Error bounds on the C2–B3 π bond order in divinylborane

Divinylborane, C₄H₇B, is the planar all-trans zigzag CH₂–CH–BH–CH–CH₂, numbered 1 to 5 in that order. Its chain bonds lie in the yz plane at ±30° to +y, with the even atoms towards +z, and all its angles are 120°. Its bonds, and their symmetric copies, are C1–C2 = 1.35, C2–B3 = 1.55, C–H = 1.09 and B–H = 1.19 Å. Ĥ is the Coulomb Hamiltonian of 4 π electrons (32 more are frozen) in 5 orbitals: π₁² π₂² of Hartree–Fock (RHF) in cc-pVDZ, and the 3 virtual π combinations closest to the STO-3G space. Its rounded integrals define a finite-basis problem, not the continuum one. Energies are in mEh, with totals counted from E(RHF) = −180.202 Eh. The Fock levels are π₁ −396 (25% each on C2 and C4), π₂ −359, π₃ 155 (48% on B3), π₄ 296 (26% each on C2 and C4) and π₅ 423 (41% on B3). Percentages are uncertified weights of orbitals on atoms and, below, of vectors in excitations i → a of the RHF determinant (only the largest are listed).

ψ is the lowest of 28 ¹A₁ states (in C₂v), and A is the C2–B3 π bond order, ½(u†v + v†u) summed over spin, for their atomic p_x orbitals u and v, averaged over its C₂v images. Operators are projected on these states. Atomic orbitals are the valence STO-3G functions, projected on the active orbitals and Löwdin-orthogonalized. Enclose ⟨A⟩ in ψ from the means E, a and standard deviations σ, Δ of Ĥ, A in trial states φ: the normalized Møller–Plesset wavefunctions through a given order. A sharp floor under the second level may be used. Bounds are rounded outwards. Widths are taken from the printed bounds; other table entries, intermediate steps and diagnostics use unrounded values.

As an exception, ratios quoted in the text come from the printed numbers. Bounds on sin θ and the margin after ± are rounded up, and the worst-case cos θ down.

The one-electron matrix of A has the rounded eigenvalues −0.354, 0 (×3), 0.354. Filling the unrounded ones from either end with 2 pairs gives A₋ = −0.71 ≤ A ≤ A₊ = 0.71. The determinant's Δ² = 2×0.204² (π₁ → π₃) + 2×0.0810² (π₁ → π₅) ≈ 0.310², and its σ² = 190² is 25% π₁ π₂ → π₃ π₄, 23% π₁ π₂ → π₄ π₅ and 14% π₂² → π₄². The second ¹A₁ level (58% π₁ → π₃), rounded down, is β = 297. A verified Cholesky factorization of Ĥ − β plus a rank-one term proves that only ψ lies below it (this step needs the whole matrix, and is not timed below).

Write ψ = φ cos θ + χ sin θ, with χ ⊥ φ. Any admixture of levels above β adds to the spread of φ's energy, so (Temple, Eckart) tan θ ≤ σ/(β − E), which for order 1 is 84.67/(297 + 39.1): at worst, sin θ = 0.2443 and cos θ = 0.9696. If B ⪰ 0 has mean b in φ, Cauchy–Schwarz gives ⟨B⟩ ≥ ⟨ψ|B|φ⟩²/b ≥ (b cos θ − Δ sin θ)²/b for a positive bracket (Weinhold). Here a = 0.333 and Δ = 0.2992. For B = A + 0.71 the bracket is 1.043×0.9696 − 0.2992×0.2443 = 0.938, so ⟨A⟩ ≥ −0.71 + 0.938²/1.043 ≈ 0.13. For B = 0.71 − A the bracket is 0.377×0.9696 − 0.2992×0.2443 = 0.292, so ⟨A⟩ ≤ 0.71 − 0.293²/0.377 ≈ 0.49. Without Δ, the bound a ± (A₊ − A₋) sin θ = 0.333 ± 0.347 is 1.9 times as wide.

The same steps for each trial state, with the milliseconds taken to find it, give:
φ | dimension | ms | E | σ | a | Δ | sin θ ≤ | lower | upper
RHF | 1 | <0.1 | 0.0 | 190 | 0.334 | 0.310 | 0.540 | −0.23 | 0.66
order 1 | 16 | 0.3 | −39.1 | 84.7 | 0.333 | 0.299 | 0.245 | 0.13 | 0.49
order 2 | 28 | 0.4 | −47.0 | 40.6 | 0.329 | 0.297 | 0.118 | 0.24 | 0.40
order 3 | 28 | 0.5 | −48.7 | 20.5 | 0.325 | 0.296 | 0.0592 | 0.286 | 0.361
order 4 | 28 | 0.5 | −49.1 | 10.5 | 0.322 | 0.296 | 0.0303 | 0.303 | 0.341
order 6 | 28 | 0.6 | −49.2 | 2.56 | 0.3202 | 0.296 | 0.00740 | 0.3157 | 0.3246
order 8 | 28 | 0.8 | −49.2 | 0.517 | 0.3197 | 0.297 | 0.00150 | 0.3188 | 0.3207

The RHF value, 0.33441, is first excluded by order 6, and order 8 proves that correlation in this space lowers ⟨A⟩ by 0.0137 to 0.0157. The width at order 8 is 13% of 0.0147, the distance from RHF's 0.3344 to the uncertified true 0.3197.

Diagonalization (uncertified) gives E₀ = −49.18 and ⟨A⟩ = 0.31973, and locates the slack. For some of the trial states, the table compares the bound on sin θ that an exact E₀ would allow with the true value, and then shows what the error χ is made of and how much it changes ⟨A⟩:
φ | E − E₀ | Eckart's √((E − E₀)/(β − E₀)) | true sin θ | χ | unsigned cosine of χ and (A − a)φ | linear term, sin 2θ ⟨χ, Aφ⟩ | ⟨A⟩ − a
order 1 | 10 | 0.18 | 0.12 | 86% doubles | 0.18 | −0.013 | −0.013
order 2 | 2.2 | 0.081 | 0.058 | 71% doubles | 0.27 | −0.0091 | −0.0091
order 3 | 0.52 | 0.039 | 0.027 | 57% doubles | 0.31 | −0.0051 | −0.0051
order 4 | 0.12 | 0.019 | 0.013 | 44% doubles | 0.33 | −0.0025 | −0.0025
order 6 | 0.0059 | 0.0042 | 0.0025 | 53% quadruples | 0.28 | −0.00043 | −0.00043

At order 2, the bound on sin θ is 2.0 times the truth: it allows for an error only 346 above E₀, while the root-mean-square excitation is 705. For order 2, (A − a)φ is 95% singles and χ mainly doubles, and taking the two as parallel overstates the linear term 3.7-fold.

With order 8's sin θ ≤ 0.00150, other observables are bounded too:
observable | range | RHF | a | Δ | lower | upper
B3–C4 spin correlation, the scalar product of the π spins on the two atoms, averaged over its C₂v images | [−0.5, 0.125] | −0.0419 | −0.03211 | 0.131 | −0.03251 | −0.03171
dipole moment μ_z, Σqz over all charges q, about the centre of nuclear charge (in D) | [−6.5, 7.6] | 0.194 | 0.284 | 2.79 | 0.276 | 0.293

Varying C1–C2, with new orbitals, order 8 gives:
C1–C2 | β − E | σ | sin θ ≤ | range | a | Δ | lower | upper
1.20 Å | 402 | 0.308 | 0.000767 | [−0.71, 0.71] | 0.29201 | 0.306 | 0.29153 | 0.29248
1.35 Å | 346 | 0.517 | 0.00150 | [−0.71, 0.71] | 0.3197 | 0.297 | 0.3188 | 0.3207
1.50 Å | 270 | 0.798 | 0.00296 | [−0.71, 0.71] | 0.3437 | 0.289 | 0.3419 | 0.3454
1.60 Å | 223 | 1.02 | 0.00460 | [−0.71, 0.71] | 0.3581 | 0.285 | 0.3554 | 0.3608

So ⟨A⟩ rises at each step from 1.20 Å to 1.60 Å.